The order of 2 forms of C₄H₄N₂OS, by two-sided energy bounds

A. 4-Thiouracil, C₄H₄N₂OS, is the planar ring NH–C(O)–NH–C(S)–CH–CH, numbered 1 to 6 in that order, with O7 on C2 and S8 on C4. The ring atoms lie on a circle in the yz plane, with z pointing from its centre to N1 and numbers increasing from +z towards +y, and outside bonds are radial. It has N1–C2 = 1.39, C2–N3 = 1.39, N3–C4 = 1.38, C4–C5 = 1.45, C5–C6 = 1.36, C6–N1 = 1.37, C2–O7 = 1.22, C4–S8 = 1.66, N–H = 1.01 and C–H = 1.09 Å. Its state is the lowest ¹A′ in Cs, from π₁² π₂² π₃² π₄² π₅².
B. 2-Thiouracil, C₄H₄N₂OS, is the planar ring NH–C(S)–NH–C(O)–CH–CH, numbered 1 to 6 in that order, with S7 on C2 and O8 on C4. The ring atoms lie on a circle in the yz plane, with z pointing from its centre to N1 and numbers increasing from +z towards +y, and outside bonds are radial. It has N1–C2 = 1.37, C2–N3 = 1.37, N3–C4 = 1.40, C4–C5 = 1.47, C5–C6 = 1.36, C6–N1 = 1.37, C2–S7 = 1.67, C4–O8 = 1.22, N–H = 1.01 and C–H = 1.09 Å. Its state is the lowest ¹A′ in Cs, from π₁² π₂² π₃² π₄² π₅².

At each geometry Ĥ is the Coulomb Hamiltonian of 10 π electrons (56 more are frozen) in 8 orbitals: the highest occupied π orbitals of restricted Hartree–Fock in cc-pVDZ, and the virtual combinations that complete the STO-3G π space by largest overlap. Its rounded integrals define a finite-basis problem, not the continuum one. Bound the energy differences, in mEh, from k Lanczos steps on each Hartree–Fock (HF) determinant. Bounds are rounded outwards. Widths are taken from the printed bounds; other table entries, intermediate steps and diagnostics use unrounded values.

As exceptions, Ritz differences, bounds on differences and percentages based on them come from bounds that are already rounded. The percentage after “at least” is rounded down.

Count each spectrum from its own HF energy (−735.142 Eh for A), so that the first Lanczos element is a₁ = 0. Later diagonal elements are a_k, and off-diagonal ones b_k. β is the second level rounded down, proved by an untimed Cholesky factorization of the whole matrix with its lowest state lifted. Percentages are the largest uncertified weights of excitations.
form | HF energy | states | second level | β | largest part of b₁² | b₁ | a₂ | b₂
A | 0 | 1176 | 79% π₅ → π₆ | 190 | 8.2% π₃ π₄ → π₇ π₈ | 230.96 | 981.09 | 405.82
B | 3.03067 | 1176 | 55% π₅ → π₆ | 211 | 6.6% π₃ π₄ → π₆ π₈ | 235.42 | 970.79 | 400.37

The lowest Ritz value U is an upper bound, and Temple's U − σ²/(β − U) a lower one. Lehmann's, the best from the same moments, is the lowest level after adding the diagonal element that makes β an eigenvalue. Take k = 2. For A, U = 981.09/2 − √(981.09²/4 + 230.96²) ≈ −51.65, with the residual σ = 405.82×51.65/√(230.96² + 51.65²) = 88.57, so Temple gives −51.65 − 88.57²/241.65 ≈ −84.2. Lehmann's extra element is 190 + 405.82²/(981.09 − 190 + 230.96²/190) = 343.7, which gives −79.5. For B, U = 970.79/2 − √(970.79²/4 + 235.42²) ≈ −54.08, with the residual σ = 400.37×54.08/√(235.42² + 54.08²) = 89.64, so Temple gives −54.08 − 89.64²/265.08 ≈ −84.4. Lehmann's extra element is 211 + 400.37²/(970.79 − 211 + 235.42²/211) = 367.8, which gives −80.0.

To enclose the difference between B and A (uncertified, 0.9731), start from that of the HF energies, add a bound on the first one's correlation energy, and subtract the opposite bound on the second's. The correlation energies shown use Lehmann's bound:
k | ms | correlation, A | correlation, B | Ritz difference (no bound) | Temple | Lehmann | width/difference
1 | 4 | [−280.8, 0] | [−262.7, 0] | 3.0 | [−259.7, 283.9] | [−259.7, 283.9] | 560
2 | 6 | [−79.5, −51.6] | [−80.0, −54.0] | 0.6 | [−29.8, 33.3] | [−25.4, 28.6] | 55
3 | 8 | [−63.1, −57.3] | [−64.7, −59.7] | 0.63 | [−6.0, 8.5] | [−4.4, 6.5] | 11
4 | 9 | [−60.5, −58.7] | [−62.5, −61.0] | 0.73 | [−1.8, 3.7] | [−0.8, 2.6] | 3.5
6 | 11 | [−59.65, −59.41] | [−61.71, −61.55] | 0.89 | [0.59, 1.47] | [0.73, 1.14] | 0.42
8 | 14 | [−59.576, −59.541] | [−61.633, −61.616] | 0.96 | [0.922, 1.057] | [0.938, 0.991] | 0.054
10 | 16 | [−59.569, −59.563] | [−61.626, −61.623] | 0.97 | [0.964, 0.992] | [0.967, 0.977] | 0.010

Against the uncertified −59.57 and −61.62, the printed upper bounds at k = 4 are off by 0.87 and 0.62, which cancel to 0.25 in their difference. In the enclosure they add, along with Lehmann's 0.93 and 0.88, to 3.3 before its own rounding. The first row to prove that B lies above A is k = 6. Correlation within this space lowers the difference by at least 67%.

form | largest weights (uncertified) | correlation, k = 10 | above A | kJ/mol | CCSD(T), kJ/mol
A | 93% RHF | [−59.569, −59.563] | 0 | 0 | 0
B | 93% RHF | [−61.626, −61.623] | [0.967, 0.977] | [2.53, 2.57] | 9

The last column, uncertified, correlates the valence electrons in all of cc-pVDZ. It puts B 253% above the middle of its interval, an effect of the small space that the bounds do not cover.